Two strictly correlated electrons in a Gaussian dot with an exponential core

In the continuous plane, two electrons have a density ρ that is the sum of a part ∝ exp(−2r), holding 0.8, and a part ∝ exp(−r²/9), holding 1.2. Pairs at distance d repel with w = 1/d. V is the least mean repulsion of any plan, a joint distribution of the two positions with density ρ.

Bounds on the repulsion are rounded outwards (lower ones down, upper ones up). Gaps come from the printed numbers.

The distance is at most r₁ + r₂, with equality on opposite sides of the centre. Its mean is therefore at most ∫rρ ≈ 0.8·1 + 1.2·2.659 ≈ 3.991, and as w is falling and convex, V ≥ w(∫rρ) ≥ 0.250. Placing the second electron at −r₁ gives V ≤ ∫ρ/(4r) ≤ 0.578. Convexity also makes it best to match small radii with large ones, since swapping partners brings two distances closer together whenever one pair has both larger radii. With N(r) the mean number within r, the optimal plan has N(r₁) = t and N(r₂) = 2 − t, for t uniform in (0, 1). The two radii meet at r = 1.68.

To bound its energy, cut t into K equal slices. Since w is convex, a pair's mean repulsion in a slice is at least w at its mean distance (Jensen), and at most the chord of w there, drawn across all distances that the positions' ranges allow (w at the least, if they are unbounded). For K = 5, with the chords from unrounded radii:
t | inner radius | outer radius | mean distance | repulsion ≥ | ≤
0 to 0.2 | 0 to 0.438 | 4.03 to ∞ | 0.2721 + 4.953 | 0.1913 | 0.2483
0.2 to 0.4 | 0.438 to 0.714 | 3.18 to 4.03 | 0.576 + 3.57 | 0.2411 | 0.2456
0.4 to 0.6 | 0.714 to 0.998 | 2.58 to 3.18 | 0.854 + 2.87 | 0.2685 | 0.2724
0.6 to 0.8 | 0.998 to 1.31 | 2.09 to 2.58 | 1.153 + 2.332 | 0.2869 | 0.2909
0.8 to 1 | 1.31 to 1.68 | 1.68 to 2.09 | 1.491 + 1.880 | 0.2966 | 0.3007

Averaging over the slices, with the last upper bound standing for V in gap/V:
K | V ≥ | V ≤ | gap/V | time
1 | 0.250 | 0.597 | 135% | <0.01 s
2 | 0.254 | 0.332 | 30% | <0.01 s
5 | 0.25688 | 0.27158 | 5.7% | <0.01 s
20 | 0.25755 | 0.25915 | 0.62% | 0.03 s
100 | 0.257639 | 0.257800 | 0.062% | 0.1 s
500 | 0.2576479 | 0.2576678 | 0.0077% | 0.7 s

The dual certificate is the Kantorovich potential u, with u′(r) = w′(r + f), where f is the partner's radius, and u(∞) = 0. Then u(r₁) + u(r₂) − w(d) is greatest on the plan, where it equals 0.517, so V = ∫ρu − 0.517. Uncertified values:
r | N(r) | f | w(r + f) | u(r) | u(f)
0.08 | 0.010 | 6.56 | 0.151 | 0.516 | 0.152
0.19 | 0.050 | 5.355 | 0.180 | 0.513 | 0.185
0.36 | 0.147 | 4.35 | 0.212 | 0.506 | 0.223
0.58 | 0.302 | 3.55 | 0.242 | 0.495 | 0.265
0.78 | 0.448 | 3.02 | 0.263 | 0.482 | 0.298
1 | 0.601 | 2.58 | 0.279 | 0.465 | 0.331
1.2 | 0.731 | 2.255 | 0.289 | 0.449 | 0.357
1.5 | 0.906 | 1.87 | 0.297 | 0.423 | 0.391
1.8 | 1.062 | 1.56 | 0.298 | 0.397 | 0.418
2.3 | 1.288 | 1.17 | 0.288 | 0.353 | 0.452
3.2 | 1.606 | 0.706 | 0.256 | 0.286 | 0.487
4.3 | 1.845 | 0.372 | 0.214 | 0.226 | 0.505